Sturmian bounds for H₇⁶⁺ as a piece of the triangular lattice

Nuclei 1–7, each of charge 1, are fixed in the xy plane at (0,3), (1,2), (3,0), (3,2), (4,1), (4,3) and (6,3), with x in units of 0.6 and y in units of 0.6√3. An electron in ℝ³, at distances r₁, …, r₇ from them, has H = −½Δ − 1/r₁ − … − 1/r₇ in atomic units. We enclose its ground energy E.

Bounds are rounded outwards (lower ones down, upper ones up), and the ratios Mv/v up for E's lower bound and down for its upper one. Gaps and percentages of −E come from the printed bounds.

The point group C₃h makes the sites within {1,3,7} and {2,5,6} equivalent. The table gives the distances Rᵢⱼ, the potential of the other charges Zⱼ, and ⟨H⟩ (rounded up) in each nucleus's own 1s orbital. Distances, overlaps and matrices are shown rounded, but used unrounded.
site | to 1 | to 2 | to 3 | to 4 | to 5 | to 6 | to 7 | Σ Zⱼ/Rᵢⱼ | 1s energy
1 | 0 | 1.2 | 3.6 | 2.08 | 3.17 | 2.4 | 3.6 | 2.60 | −2.89
2 | 1.2 | 0 | 2.4 | 1.2 | 2.08 | 2.08 | 3.17 | 3.36 | −3.46
4 | 2.08 | 1.2 | 2.08 | 0 | 1.2 | 1.2 | 2.08 | 3.94 | −3.87
Site 4 gives E ≤ −3.87, and merging all 7 units of charge gives E ≥ −24.5.

In the inner product of −½Δ + k²/2, k/rᵢ = Σₙ Pᵢₙ/n, where Pᵢₙ projects on the n² Sturmians of shell n about site i (hydrogen orbitals, all with exponent k). So H ≥ −k²/2 exactly when K = Σ ZᵢPᵢₙ/n is at most k (Birman–Schwinger). Past shell N, replacing 1/n by 1/(N+1) raises K and gives a lower bound on E, while replacing it by 0 gives an upper bound. As Σₙ Pᵢₙ = 1, either leaves a finite matrix.

For N = 1, K ≤ 3.5 + ½Σ ZᵢPᵢ₁, and that sum's nonzero eigenvalues are those of Mᵢⱼ = S(Rᵢⱼ)Zⱼ, with the overlap S(R) = (1+kR)e^(−kR). For a positive v, the top one lies between the least and greatest (Mv)ᵢ/vᵢ (Collatz–Wielandt). At k = 4.1, S(1.2) = 0.043, S(2.08) = 0.0019, S(2.4) = 0.00058 and the rest are under 0.0005. Here are M, with its columns summed over equivalent sites, and a v:
M | 1,3,7 | 2,5,6 | 4 | v | Mv/v
1 | 1.000 | 0.044 | 0.002 | 1 | 1.046
2 | 0.044 | 1.004 | 0.043 | 1 | 1.091
4 | 0.006 | 0.130 | 1 | 1 | 1.136
So K ≤ 3.5 + 1.136/2 ≤ 4.1, and E ≥ −8.405.
For the upper bound, K ≥ Σ ZᵢPᵢ₁. At k = 1.85, S(1.2) = 0.350, S(2.08) = 0.104, S(2.4) = 0.064, S(3.17) = 0.019 and S(3.6) = 0.0098. Here are M, with its columns summed over equivalent sites, and a v:
M | 1,3,7 | 2,5,6 | 4 | v | Mv/v
1 | 1.020 | 0.433 | 0.104 | 2 | 1.876
2 | 0.433 | 1.207 | 0.350 | 3 | 1.962
4 | 0.311 | 1.049 | 1 | 4 | 1.942
So K reaches 1.876 ≥ 1.85, and E ≤ −1.71125.

More shells, with k tuned, give these bounds in interval arithmetic. Only functions invariant under C₃h are needed, as the ground state is positive.
N | functions | tail 7/(N+1) | lower | upper | gap/(−E) | time
1 | 3 | 7/2 | −8.20 | −1.79 | 150% | 20 ms
2 | 10 | 7/3 | −5.21 | −2.69 | 59% | 20 ms
3 | 24 | 7/4 | −4.52 | −3.45 | 25% | 20 ms
4 | 48 | 7/5 | −4.35 | −3.94 | 9.6% | 20 ms
6 | 132 | 1 | −4.293 | −4.239 | 1.3% | 30 ms
8 | 282 | 7/9 | −4.284 | −4.264 | 0.47% | 60 ms
12 | 852 | 7/13 | −4.2790 | −4.2733 | 0.13% | 0.6 s
16 | 1908 | 7/17 | −4.2779 | −4.2752 | 0.063% | 3.5 s
From N = 8 to 16 the gap falls like N^−2.9. The upper bound passes site 4's −3.87 by N = 4. An uncertified Ritz calculation in 301 Gaussians gives −4.2768.

A cut only misprices the weight beyond it. Here, uncertified, are the N = 16 trial state's weights ⟨Pᵢₙ⟩ in percent, the Gaussians' ⟨1/rᵢ⟩ = −∂E/∂Zᵢ, and the same derivative of the N = 2 lower bound.
site | n=1 | 2 | 3 | 4 | 5 | 6 | n>6 | ⟨1/rᵢ⟩ | at N=2
1 | 1.9 | 8.1 | 21.7 | 31.1 | 23.3 | 8.4 | 5.5 | 0.501 | 0.953
2 | 15.2 | 28.5 | 33.0 | 17.5 | 3.3 | 0.9 | 1.6 | 0.832 | 1.24
4 | 49.9 | 36.5 | 10.3 | 2.3 | 0.4 | 0.2 | 0.4 | 1.31 | 1.74
So ⟨−½Δ⟩ ≈ −4.277 + 3×0.501 + 3×0.832 + 1.31 ≈ 1.0. Cutting only some sites from 12 shells to 2 drops the lower bound from −4.279 to −4.832 for {1,3,7} (13% of −E), −4.444 for {2,5,6} (3.9%) and −4.288 for {4} (0.21%).

Multiplying every length by t, at N = 12, with the nuclear repulsion U ≥ 10.91/t:
t | E | gap/(−E) | E + U at least
0.25 | [−10.9701, −10.9674] | 0.025% | 32.6
0.5 | [−7.0736, −7.0701] | 0.050% | 14.7
0.75 | [−5.3028, −5.2982] | 0.087% | 9.24
1 | [−4.2790, −4.2733] | 0.13% | 6.63
1.25 | [−3.6083, −3.6011] | 0.20% | 5.11
1.5 | [−3.1337, −3.1248] | 0.28% | 4.13
2 | [−2.507, −2.492] | 0.60% | 2.94
E rises with t (Lieb–Simon), so each row's lower bound holds out to the next, starting from −24.5 at t = 0. That keeps E + U above hydrogen's −0.5 for all t ≤ 2.